Closed-form bounds for a C₂₄H₁₆ hydrocarbon with five hexagons in the Hubbard model

The molecule is C₂₄H₁₆, with the SMILES C=C1C=C(C2=CC=CC=C2)C2=CC3=CC=CC=C3C3=CC=CC1=C23. Its 24 carbons, numbered in that order, have one π orbital each, and the 28 bonds are 1–2–…–10, 11–12–…–24, 2–23, 4–11, 5–10, 11–24, 13–18 and 19–24. The Hamiltonian is H = −t Σ hᵢⱼ + U Σ nᵢ↑nᵢ↓, where hᵢⱼ = Σσ (c†ᵢσ cⱼσ + h.c.) hops along a bond. Here t = 1 and U = 6, so energies are in units of t.

We bracket E₀, the lowest energy of this finite lattice model with 24 π electrons, from the bond graph and its spectrum. Working figures are rounded, while bounds come from interval arithmetic.

Bounds are rounded outwards (lower ones down, upper ones up), and working figures to the nearest. Gaps and percentages come from the printed bounds.

The graph is bipartite, with the 12 atoms 1, 3, 5, 7, 9, 11, 13, 15, 17, 19, 21 and 23 on one sublattice and 12 on the other, so by Lieb's theorem the ground state has spin 0. Its adjacency matrix A has no zero eigenvalues, and the eigenvalues are ±x, where y = x² solves y¹² − 28y¹¹ + 337y¹⁰ − … + 100 = 0. So x = 2.57236, 2.20845, 2.06668, 1.75673, 1.60335, 1.29641, 1.21521, 1.08021, 1, 0.79100, 0.73012 and 0.30768. Dropping the repulsion gives E₀ ≥ −2Σx ≥ −33.257.

At half filling the repulsion equals 3Σ(nᵢ − 1)². Shared equally among each atom's bonds, it leaves 28 dimers, whose lowest states are singlets at w/2 − √(w²/4 + 4), with w the mean of 6/degree over the two ends.

degrees | bonds | w | energy ≥
1 and 3 | 1 | 4 | −0.8285
2 and 2 | 9 | 3 | −1.0000
2 and 3 | 10 | 5/2 | −1.1085
3 and 3 | 8 | 2 | −1.2361

These add up to −30.8023. Give each atom all of its repulsion and half of each hop. Its d neighbours act as one orbital with hopping √d/2, so that star's lowest energy is 1.5 − √(2.25 + d). With one of degree 1, 14 of degree 2 and nine of degree 3, E₀ ≥ −0.3028 − 14×0.5616 − 9×0.7913 = −15.2869.

Langer and Mattis's bound splits H − 36 by spin, into two copies of Tσ + 1.5Σsᵢ(nᵢσ − ½), where Tσ is one spin's hopping and sᵢ = 2nᵢ,−σ − 1 = ±1 is conserved. With s the diagonal matrix of those signs, each is at least −½tr√(A² + 2.25 − 1.5(As + sA)). Changing sign on one sublattice reverses only the last term, so by concavity it can be dropped:
E₀ ≥ 36 − tr√(A² + 2.25) ≈ 36 − 2(2.9778 + 2.6697 + 2.5537 + 2.3100 + 2.1956 + 1.9826 + 1.9305 + 1.8485 + 1.8028 + 1.6958 + 1.6683 + 1.5312) = −14.3330, and the certified bound is E₀ ≥ −14.333.

For upper bounds, let the two spins fill the negative levels of −A with opposite staggered potentials ±Δ. At Δ = 2.6, with ω = √(x² + Δ²), each eigenvalue ±x contributes −x²/ω to the hopping energy and Δ/ω to the total staggered moment.

x | eigenvalues | ω | x²/ω | Δ/ω
2.57236 | 2 | 3.6575 | 1.8092 | 0.7109
2.20845 | 2 | 3.4113 | 1.4297 | 0.7622
2.06668 | 2 | 3.3213 | 1.2860 | 0.7828
1.75673 | 2 | 3.1378 | 0.9835 | 0.8286
1.60335 | 2 | 3.0546 | 0.8416 | 0.8512
1.29641 | 2 | 2.9053 | 0.5785 | 0.8949
1.21521 | 2 | 2.8700 | 0.5145 | 0.9059
1.08021 | 2 | 2.8155 | 0.4144 | 0.9235
1.00000 | 2 | 2.7857 | 0.3590 | 0.9333
0.79100 | 2 | 2.7177 | 0.2302 | 0.9567
0.73012 | 2 | 2.7006 | 0.1974 | 0.9627
0.30768 | 2 | 2.6181 | 0.0362 | 0.9931

The hopping energy is −17.3604, and the moment per atom is m = 0.87548. Each atom's double occupancy is (1 − mᵢ²)/4, and uneven moments only lower the total, so this spin-density wave's repulsion is at most 36(1 − m²) ≈ 8.4073, and E₀ ≤ −8.953. A self-consistent unrestricted determinant reaches −8.977, with |n↑ − n↓| = 0.95 (1), 0.89 (3, 6, 7, 8, 9, 10, 12, 14, 15, 16, 17, 20, 21, 22), 0.85 (4, 24) and 0.84 (2, 5, 11, 13, 18, 19, 23) on the atoms in brackets.

A product of singlets puts the six-electron ground state on the hexagons {5, 6, 7, 8, 9, 10}, {13, 14, 15, 16, 17, 18} and {19, 20, 21, 22, 23, 24} (at most −2.6485 each) and the two-electron one on 1–2, 3–4 and 11–12 (3 − √13 = −0.6056 each). The other seven bonds average to zero, so E₀ ≤ −9.762.

With the product of singlets, −14.333 ≤ E₀ ≤ −9.762, a gap of 47% of that state's binding energy from separate atoms. Redoing the closed-form constructions at other U, with Δ retuned (to 0, the free determinant, for U ≤ 2), gives:

U | E₀ ≥ | ≤ spin-density wave | ≤ product of singlets | gap to the best of these
0.5 | −30.441 | −30.256 | −27.122 | 0.61%
1 | −27.969 | −27.256 | −24.487 | 2.6%
2 | −23.874 | −21.256 | −19.936 | 12%
4 | −18.096 | −12.833 | −13.491 | 34%
8 | −11.751 | −6.834 | −7.560 | 55%
16 | −6.626 | −3.478 | −3.919 | 69%